Finite-size gap criteria for a qutrit chain with a matrix-product ground state

On an infinite chain with the states |0⟩, |1⟩, |2⟩, Ω has amplitudes ⋯A(s₁)A(s₂)⋯, where
A(0) = [[1,0], [−1,1]]
A(1) = [[1,1], [1,−1]]
A(2) = [[1,−1], [1,−1]]
In H = Σhᵢ, each h projects 2 adjacent sites on the kernel of their density matrix in Ω. Bound the bulk gap Δ.

All bounds are rounded outwards (lower ones down, upper ones up). The percentage width comes from the printed bounds, as does the percentage after “at least”, which is rounded down.

The entries of A(s₁)A(s₂) give the 2-site states that occur in Ω:
(1,1): |00⟩ + |01⟩ + |02⟩ + 2|11⟩ + 2|12⟩ + 2|20⟩
(1,2): |01⟩ − |02⟩ + |10⟩ − 2|12⟩ − |20⟩ + 2|21⟩
(2,1): −2|00⟩ + 2|10⟩ + 2|20⟩
(2,2): |00⟩ − 2|01⟩ − |10⟩ + 2|11⟩ − |20⟩ + 2|21⟩
They span 4 of 9 dimensions. Products of length 2 span all 2×2 matrices and 3 sites have exactly 4 zero-energy states. So on any longer stretch those differ only by their end indices, and Ω is the infinite chain's only one. The range of h is the orthogonal complement, spanned by these orthogonal vectors (squared norms in brackets):
φ₁ = |22⟩ (1)
φ₂ = |10⟩ + |12⟩ − |20⟩ (3); φ₃ = 2|02⟩ − |11⟩ + |21⟩ (6); φ₄ = 2|02⟩ + |10⟩ + 2|11⟩ − 2|12⟩ − |20⟩ − 2|21⟩ (18); φ₅ = 36|00⟩ − 18|01⟩ − 4|02⟩ + 22|10⟩ − 13|11⟩ − 8|12⟩ + 14|20⟩ − 5|21⟩ (2574)

H² is H plus anticommutators, and only those of overlapping terms can be negative. Projectors obey {h₁,h₂} ≥ −c(h₁ + h₂), where c² is the largest eigenvalue x < 1 of h₁h₂. Its distinct blocks with such an x above 0:
On the 26 states connected to |000⟩ h₁ and h₂ have ranks 14 and 14; x = 0.551
So c ≤ 0.743: H² ≥ (1 − 2c)H has coefficient −0.486 and fails.

Finite-size criteria. Let εₘ be the least nonzero level of m consecutive terms. Here ε₅ ≥ 0.2484, so for weights wⱼ the translates of (Σwⱼhⱼ)² sum to at least ε₅(Σwⱼ)²H/5, by Cauchy–Schwarz. That sum counts the products of terms n apart with weight qₙ = Σwⱼwⱼ₊ₙ. Compared with q₁H², it lacks only products of commuting terms, which are ≥ 0, and h² = h bounds its excess.
Knabe's flat weights: w = (1, 1, 1, 1, 1), q = (5, 4, 3, 2, 1), so 4H² + H ≥ (5²/5)·0.2484H, and Δ ≥ 0.0605.
Gosset and Mozgunov's j(m + 1 − j): w = (5, 8, 9, 8, 5), q = (259, 224, 154, 80, 25), so 224H² + 35H ≥ (35²/5)·0.2484H, and Δ ≥ 0.115.

The transfer map E(X) = ΣA(s)XA(s)ᵀ is [[3,0,0,2], [1,−1,0,0], [1,0,−1,0], [3,−3,−3,3]] on X₁₁,X₁₂,X₂₁,X₂₂. From (x + 1)(x − 5)(x² − 3) = 0 its top eigenvalue is λ = 5, with left eigenvector L = [[2,−1], [−1,2]] and right R = [[6,1], [1,6]]. The next in modulus is 1.732, so the correlation length is 0.943.

Upper bound. Superpose, with phases zˣ = e^(ikx), the states in which site x has B in place of A, where B(0) = e₂₁, B(1) = 3e₁₂ − 2e₂₁, B(2) = −2e₁₁ − 2e₂₁ in matrix units eᵢⱼ. A term of H feels only the copies with B under it, and each φ contributes:
φ | N = ⟨φ|BA + zAB⟩ | tr(N†LNR)/‖φ‖²
φ₁ | −2e₁₁ + 2e₁₂ − 2e₂₁ + 2e₂₂ | 80
φ₂ | (2−2z)e₁₁ − 2e₂₁ + 2e₂₂ | 72 − (136/3) cos k
φ₃ | −5e₁₁ + e₁₂ + 2e₂₁ − 2e₂₂ | 82
φ₄ | (3−2z)e₁₁ + 7e₁₂ + 6e₂₁ − 6e₂₂ | 298/3 − (40/9) cos k
φ₅ | (−147+64z)e₁₁ + (139−108z)e₁₂ − 6e₂₁ + 6e₂₂ | 92410/429 − (238336/1287) cos k
The sum 78470/143 − (33600/143) cos k, over λ²tr(LR) = 550, is the energy per site: 1.425 at k = π. Less their component 3/22 along Ω, copies 0,1,2,3 sites apart overlap by 2.05, −1.14, 0.488, −0.141, and the Fourier sum of all overlaps is the squared norm per site, 5.759. So Δ ≤ 0.248. The single mode Σₓe^(ikx)(Oₓ − ⟨O⟩)Ω with O = |1⟩⟨0| and k = 0 gives 0.557. Optimizing B on 1, 2, 3, 4, 5 sites (8, 24, 72, 216, 648 parameters, 3 s) gives Δ ≤ 0.2421, 0.2372, 0.2370, 0.23692, 0.23691 at k = π.

The lower bounds from each length follow. A semidefinite program also finds a γ for which H² − γH splits into positive m-term pieces and positive distant products, so Δ ≥ γ.
m | largest matrix | εₘ ≥ | Knabe | Gosset–Mozgunov | unknowns in the program | γ | seconds
2 | 26 | 0.2576 | none | none | 11 | 0.0912 | 0.03
3 | 80 | 0.2612 | none | none | 254 | 0.2285 | 0.2
4 | 242 | 0.2477 | none | 0.0567 | 2927 | 0.23592 | 10
5 | 728 | 0.2484 | 0.0605 | 0.115 | – | not run | 0.6

So 0.23592 ≤ Δ ≤ 0.23691, a width of 0.42% of the upper bound. The level ε₅ exceeds Δ by at least 4.8%.

Multiplying A(0) by t and rebuilding h gives these brackets, from γ on 3 terms and B on 4 sites:
t | correlation length | Δ
1/3 | 7.10 | 0 to 0.000728
1/2 | 3.40 | 0 to 0.0106
1 | 0.943 | 0.228 to 0.237
2 | 0.830 | 0.267 to 0.291
3 | 1.13 | 0.0842 to 0.146